Bound states of a network with seven attractive vertices and two leads

The wires are AB, CE, EH, FG, GH of length 1; AC, BD, CF, DI, FI of length 2. Half-infinite leads start at B and C. A continuous ψ has the energy ∫ψ′² + Σαψ(vertex)², with α = −2 at A, E, G and H; α = −1 at D, F and I; α = 0 at B and C. Count the levels λ = −κ² below the continuum, and bound them.

Bounds on λ and κ are rounded outwards (lower ones down, upper ones up), and for the supersolution κ coth κℓ is rounded down and κ/sinh κℓ up. Percentages and factors come from the printed bounds, and are rounded up.

For given vertex values, named after the vertices, the least energy is approached with ψ linear on the wires and nearly constant on the leads:

−A²/2 + 3B²/2 + 2C² + F² − 2AB − AC − BD − 2CE − CF − DI − 2EH − 2FG − FI − 2GH
= −(1/2)(A + 2B + C)² + (7/2)(B + 2C/7 − D/7)² − (1/14)(D − 2C + 7I)² + (7/2)(I − 2C/7 − F/7)² + (31/14)(C − 14E/31 − 9F/31)² − (14/31)(E + 9F/14 + 31H/14)² + (13/14)(F − 14G/13 + 9H/13)² − (14/13)(G + 2H/7)² + (13/7)H².

With four negative squares, there are exactly four negative levels.

Cutting every wire at its midpoint lowers all levels, and forcing ψ = 0 at a vertex's neighbours raises the lowest. Either way, each attractive vertex is left at the centre of a star, whose κ solves one equation.

vertex | cut star | pinned star
A | κ[tanh(κ/2) + tanh(κ)] = 2, κ ≤ 1.362 | κ[coth(κ) + coth(2κ)] = 2, κ ≥ 0.742
D, I | κ[2 tanh(κ)] = 1, κ ≤ 0.772 | unbound: Σ1/ℓ = 1 ≥ 1
E, G, H | κ[2 tanh(κ/2)] = 2, κ ≤ 1.544 | unbound: Σ1/ℓ = 2 ≥ 2
F | κ[tanh(κ/2) + 2 tanh(κ)] = 1, κ ≤ 0.67 | unbound: Σ1/ℓ = 2 ≥ 1

So −2.39 ≤ λ₁ ≤ −0.550.

For given vertex values, the least energy plus κ²∫ψ² is a quadratic form. Its matrix Q has the diagonal α + κ×(leads) + Σκ coth κℓ and the off-diagonals −κ/sinh κℓ. At κ = 1.38, (κ coth κℓ, κ/sinh κℓ) is (1.566, 0.742) for ℓ = 1; (1.391, 0.176) for ℓ = 2. Rounded down and applied to (2, 1, 6, 1, 40, 10, 42, 54, 2), Q gives

A: 0.957×2 − 0.742×1 − 0.176×6 = 0.116
B: 4.337×1 − 0.742×2 − 0.176×1 = 2.677
C: 5.728×6 − 0.176×(2 + 10) − 0.742×40 = 2.576
D: 1.782×1 − 0.176×(1 + 2) = 1.254
E: 1.132×40 − 0.742×(6 + 54) = 0.76
F: 3.348×10 − 0.176×(6 + 2) − 0.742×42 = 0.908
G: 1.132×42 − 0.742×(10 + 54) = 0.056
H: 1.132×54 − 0.742×(40 + 42) = 0.284
I: 1.782×2 − 0.176×(1 + 10) = 1.628

Such a positive vector with no negative row (a supersolution) makes Q positive semidefinite, so λ₁ ≥ −1.9044. In general Q has one negative pivot for each level below −κ². Take the pivots from A to I.

At κ = 1.374 they are 0.947, 3.74, 5.67, 1.76, 1.03, 3.33, 0.958, 0.0041, 1.50, and at 1.373 the negative one is H's −0.00022, so −1.8879 ≤ λ₁ ≤ −1.8851.
At κ = 0.942 they are 0.266, 0.390, 1.54, 0.420, −0.313, 2.43, 0.251, 1.36, 0.628, and at 0.941 the negative ones are E's −0.69 and H's −0.35, so −0.8874 ≤ λ₂ ≤ −0.8854.
At κ = 0.732 they are −0.013, 68.8, 3.93, 0.623, 0.130, 1.72, −0.144, 4.22, 0.0072, and at 0.731 the negative ones are A's −0.014, G's −0.15 and I's −0.0075, so −0.5359 ≤ λ₃ ≤ −0.5343.
At κ = 0.557 they are −0.207, 6.71, 3.33, 0.354, −0.072, 1.63, −0.352, 11.3, 0.0022, and at 0.556 the negative ones are A's −0.21, E's −0.073, G's −0.35 and I's −0.0022, so −0.3103 ≤ λ₄ ≤ −0.3091.

Against those upper bounds, κ² of the deepest cut stars overstates the binding energies by at most 27%, a factor of 2.7, a factor of 4.5 and a factor of 6.1, and the supersolution, with κ set just above the numerical ground state's, overstates the first by at most 1.1%.

With R the inverse of the zero-energy form's matrix, changing one α by −1/Rᵥᵥ makes that form singular, and a level passes through zero.

vertex | α | Rᵥᵥ | the count becomes
A | −2 | −11/13 | 3 for α ≥ −9/11 ≈ −0.818
B | 0 | 5/13 | 5 for α < −13/5
C | 0 | 7/13 | 5 for α < −13/7 ≈ −1.86
D | −1 | 7/13 | 5 for α < −20/7 ≈ −2.86
E | −2 | −23/26 | 3 for α ≥ −20/23 ≈ −0.870
F | −1 | 7/13 | 5 for α < −20/7 ≈ −2.86
G | −2 | −23/26 | 3 for α ≥ −20/23 ≈ −0.870
H | −2 | 7/13 | 5 for α < −27/7 ≈ −3.86
I | −1 | 5/13 | 5 for α < −18/5